Testing a local energy with a kink for a quartic potential on the line

(a) A particle on the line has H = −d²/dx² + V with V = x⁴/4 − x²/4 − |x| (ħ²/2m = 1). E₀ is its lowest energy. It is claimed that ξ = exp(|x| − x²/2 − |x|³/60) has Hξ/ξ ≥ C = −1/25 for x ≠ 0, and hence that E₀ ≥ C. Check the argument and its conclusion.
(b) As in (a), with V = x⁴ − x²/4 − |x|, ξ = exp(|x| − 11x²/12) and C = 5/6.
(c) As in (a), with V = 4x⁴ − x²/4 − |x|, ξ = exp(|x| − 17x²/12) and C = 73/40.

Bounds are rounded outwards (lower ones down, upper ones up). Gaps and percentages come from the rounded numbers as printed.

(a) The ground state has no node, so work among even states. By symmetry all formulas are written for x > 0.

With W = −ξ′/ξ = x²/20 + x − 1 and U = V + W′ − W²,
  W′ = x/10 + 1 and W² = x⁴/400 + x³/10 + 9x²/10 − 2x + 1
  U = 99x⁴/400 − x³/10 − 23x²/20 + 11x/10
  U + 1/25 = x(x − 7/5)²(99x/400 + 593/1000) + (253/10000)(x − 5/4)² + 97x/100000 + 3/6400 ≥ 0
so the premise is right. But W jumps from 1 to −1 at the origin, which adds −2δ(x) to U. The argument proves only H + 2δ(x) ≥ −1/25.

The state ψ = e^(−a²x²/2) has ⟨xⁿ⁺²⟩/⟨xⁿ⟩ = (n + 1)/(2a²) and ⟨x⟩ = 1/(√π·a), and kinetic energy a²/2. So ⟨H⟩ = a²/2 + 3/(16a⁴) − 1/(8a²) − 1/(√π·a), which has a minimum near a = 0.811, and a = 3/4 gives E₀ ≤ 9/32 + 16/27 − 2/9 − 4/(3√π) < −0.100. That is less than C, so the conclusion is false.

A valid lower bound. For real W(x), integrating ‖ψ′ + Wψ‖² by parts gives H = A†A + U, with A = d/dx + W and U = V + W′ − W² (W(0) = 0 leaves no boundary term). As A†A ≥ 0, E₀ ≥ inf U, and a number lies under U if the difference can be written with no negative term. With W = bx² + ax, U = (1/4 − b²)x⁴ − 2abx³ − (a² + 1/4)x² + (2b − 1)x + a, and inf U is largest near a = −0.164 and b = 0.500. For W = x²/2 − x/6,
  W′ = x − 1/6 and W² = x⁴/4 − x³/6 + x²/36
  U = x³/6 − 5x²/18 − 1/6
  U + 109/384 = x³/6 − 5x²/18 + 15/128 = (x − 9/8)²(x/6 + 53/576) + (1/192)(x − 3/8)² ≥ 0
so E₀ ≥ −109/384 > −0.284.

So −0.284 ≤ E₀ ≤ −0.100, a gap of 22% of the zero-point energy (0.833). Numerically (uncertified) E₀ ≈ −0.2110. On the same scale the lower bound misses it by 8.8%, and the upper by 13%. C = −0.04 lies above the numerical E₀ by 21% of that scale.

(b) With W = −ξ′/ξ = 11x/6 − 1 and U = V + W′ − W²,
  W′ = 11/6 and W² = 121x²/36 − 11x/3 + 1
  U = x⁴ − 65x²/18 + 8x/3 + 5/6
  U − 5/6 = x⁴ − 65x²/18 + 8x/3 = x²(x − 1)² + 2x(x − 83/72)² + 23x/2592 ≥ 0
so the premise is right. But W jumps from 1 to −1 at the origin, which adds −2δ(x) to U. The argument proves only H + 2δ(x) ≥ 5/6.

The state ψ = e^(−a²x²/2) has ⟨xⁿ⁺²⟩/⟨xⁿ⟩ = (n + 1)/(2a²) and ⟨x⟩ = 1/(√π·a), and kinetic energy a²/2. So ⟨H⟩ = a²/2 + 3/(4a⁴) − 1/(8a²) − 1/(√π·a), which has a minimum near a = 1.11, and a = 6/5 gives E₀ ≤ 18/25 + 625/1728 − 25/288 − 5/(6√π) < 0.525. That is less than C, so the conclusion is false.

A valid lower bound. With W = bx² + ax, U = (1 − b²)x⁴ − 2abx³ − (a² + 1/4)x² + (2b − 1)x + a, and inf U is largest near a = 0.371 and b = 0.708. For W = 18x²/25 + 9x/25,
  W′ = 36x/25 + 9/25 and W² = 324x⁴/625 + 324x³/625 + 81x²/625
  U = 301x⁴/625 − 324x³/625 − 949x²/2500 + 11x/25 + 9/25
  U − 9/25 = x(x − 1)²(301x/625 + 11/25) + 3x³/625 + 47x²/2500 ≥ 0
so E₀ ≥ 9/25 = 0.36.

So 0.360 ≤ E₀ ≤ 0.525, a gap of 16% of the zero-point energy (1.03). Numerically (uncertified) E₀ ≈ 0.4454. On the same scale the lower bound misses it by 8.3%, and the upper by 7.7%. C ≈ 0.8333 lies above the numerical E₀ by 38% of that scale.

(c) With W = −ξ′/ξ = 17x/6 − 1 and U = V + W′ − W²,
  W′ = 17/6 and W² = 289x²/36 − 17x/3 + 1
  U = 4x⁴ − 149x²/18 + 14x/3 + 11/6
  U − 73/40 = 4x⁴ − 149x²/18 + 14x/3 + 1/120 = x(x − 5/6)²(4x + 20/3) + x²/18 + x/27 + 1/120 ≥ 0
so the premise is right. But W jumps from 1 to −1 at the origin, which adds −2δ(x) to U. The argument proves only H + 2δ(x) ≥ 73/40.

The state ψ = e^(−a²x²/2) has ⟨xⁿ⁺²⟩/⟨xⁿ⟩ = (n + 1)/(2a²) and ⟨x⟩ = 1/(√π·a), and kinetic energy a²/2. So ⟨H⟩ = a²/2 + 3/a⁴ − 1/(8a²) − 1/(√π·a), which has a minimum near a = 1.46, and a = 3/2 gives E₀ ≤ 9/8 + 16/27 − 1/18 − 2/(3√π) < 1.286. That is less than C, so the conclusion is false.

A valid lower bound. With W = bx² + ax, U = (4 − b²)x⁴ − 2abx³ − (a² + 1/4)x² + (2b − 1)x + a, and inf U is largest near a = 1.07 and b = 1.05. For W = 9x²/8 + 17x/16,
  W′ = 9x/4 + 17/16 and W² = 81x⁴/64 + 153x³/64 + 289x²/256
  U = 175x⁴/64 − 153x³/64 − 353x²/256 + 5x/4 + 17/16
  U − 53/50 = (x − 4/5)²(175x²/64 + 1005x/512 + 1/256) + 11x³/512 + x²/128 ≥ 0
so E₀ ≥ 53/50 = 1.06.

So 1.060 ≤ E₀ ≤ 1.286, a gap of 14% of the zero-point energy (1.57). Numerically (uncertified) E₀ ≈ 1.2268. On the same scale the lower bound misses it by 11%, and the upper by 3.8%. C = 1.825 lies above the numerical E₀ by 38% of that scale.